A particle in a wavy disc with the harmonic 2

A hard wall follows (0.8ρ cos t, ρ sin t), with ρ = 1 + 0.15 cos 2t. Bound the lowest eigenvalue λ of the continuum −∇² inside.

Bounds, including those on the sums u and v, are rounded outwards (lower ones down, upper ones up). Percentages come from the printed bounds.

The area is 0.809π, so Faber–Krahn gives λ ≥ 7.148. In polar coordinates, these two sums solve −∇²ψ = k²ψ exactly, for k = 2.67 and 2.69:

u = J₀(2.67r) + 0.11 J₂(2.67r) cos 2θ − 0.32 J₄(2.67r) cos 4θ + 1.3 J₆(2.67r) cos 6θ
v = J₀(2.69r) + 0.11 J₂(2.69r) cos 2θ − 0.32 J₄(2.69r) cos 4θ + 1.3 J₆(2.69r) cos 6θ

Along the part of the wall that symmetry doesn't repeat, with each term rounded to four decimals and left out if that gives zero:

t | r, θ | u on the wall | v on the wall
0° | 0.920, 0.0° | −0.0265 + 0.0484 − 0.0223 + 0.0050 = 0.0046 | −0.0358 + 0.0487 − 0.0228 + 0.0052 = −0.0047
7.5° | 0.920, 9.3° | −0.0269 + 0.0458 − 0.0177 + 0.0028 = 0.0040 | −0.0362 + 0.0461 − 0.0182 + 0.0029 = −0.0054
15° | 0.921, 18.5° | −0.0276 + 0.0386 − 0.0061 − 0.0018 = 0.0031 | −0.0369 + 0.0389 − 0.0063 − 0.0019 = −0.0062
22.5° | 0.921, 27.4° | −0.0273 + 0.0279 + 0.0074 − 0.0048 = 0.0032 | −0.0366 + 0.0281 + 0.0076 − 0.0050 = −0.0059
30° | 0.918, 35.8° | −0.0244 + 0.0152 + 0.0177 − 0.0040 = 0.0045 | −0.0337 + 0.0153 + 0.0182 − 0.0042 = −0.0044
37.5° | 0.914, 43.8° | −0.0177 + 0.0020 + 0.0217 − 0.0006 = 0.0054 | −0.0271 + 0.0020 + 0.0222 − 0.0006 = −0.0035
45° | 0.906, 51.3° | −0.0067 − 0.0105 + 0.0191 + 0.0028 = 0.0047 | −0.0160 − 0.0105 + 0.0196 + 0.0029 = −0.0040
52.5° | 0.895, 58.5° | 0.0082 − 0.0214 + 0.0120 + 0.0042 = 0.0030 | −0.0011 − 0.0215 + 0.0123 + 0.0044 = −0.0059
60° | 0.882, 65.2° | 0.0256 − 0.0302 + 0.0031 + 0.0034 = 0.0019 | 0.0163 − 0.0304 + 0.0032 + 0.0035 = −0.0074
67.5° | 0.870, 71.7° | 0.0432 − 0.0369 − 0.0053 + 0.0012 = 0.0022 | 0.0339 − 0.0371 − 0.0054 + 0.0013 = −0.0073
75° | 0.860, 77.9° | 0.0583 − 0.0414 − 0.0117 − 0.0010 = 0.0042 | 0.0490 − 0.0417 − 0.0120 − 0.0011 = −0.0058
82.5° | 0.852, 84.0° | 0.0685 − 0.0441 − 0.0157 − 0.0026 = 0.0061 | 0.0592 − 0.0444 − 0.0161 − 0.0027 = −0.0040
90° | 0.850, 90.0° | 0.0721 − 0.0449 − 0.0170 − 0.0032 = 0.0070 | 0.0628 − 0.0453 − 0.0174 − 0.0033 = −0.0032

A fine grid with a bound on the second derivative proves u ≥ 0.0017 and v ≤ −0.0031 on the whole wall. As v(0) = 1, a nodal domain of v lies inside, so λ ≤ 2.69² = 7.2361. If u were negative somewhere inside, that nodal domain would have the level 2.67², and so by Faber–Krahn an area of at least 0.8112π. The area 0.809π is too small. So u is positive, and by Barta λ ≥ 2.67² = 7.1289, which falls short of the first bound. Linear programs for the coefficients, which must leave a margin for the gaps in the grid, give:

highest order | lower | upper | gap/upper | time
0 | 6.81 | 8.01 | 15% | 0.2 s
2 | 6.94 | 7.42 | 6.5% | 0.3 s
4 | 7.11 | 7.24 | 1.8% | 0.3 s
8 | 7.168 | 7.182 | 0.19% | 0.4 s
14 | 7.1742 | 7.1754 | 0.017% | 0.6 s

The best lower bound, 7.1742, beats Faber–Krahn by 0.37%.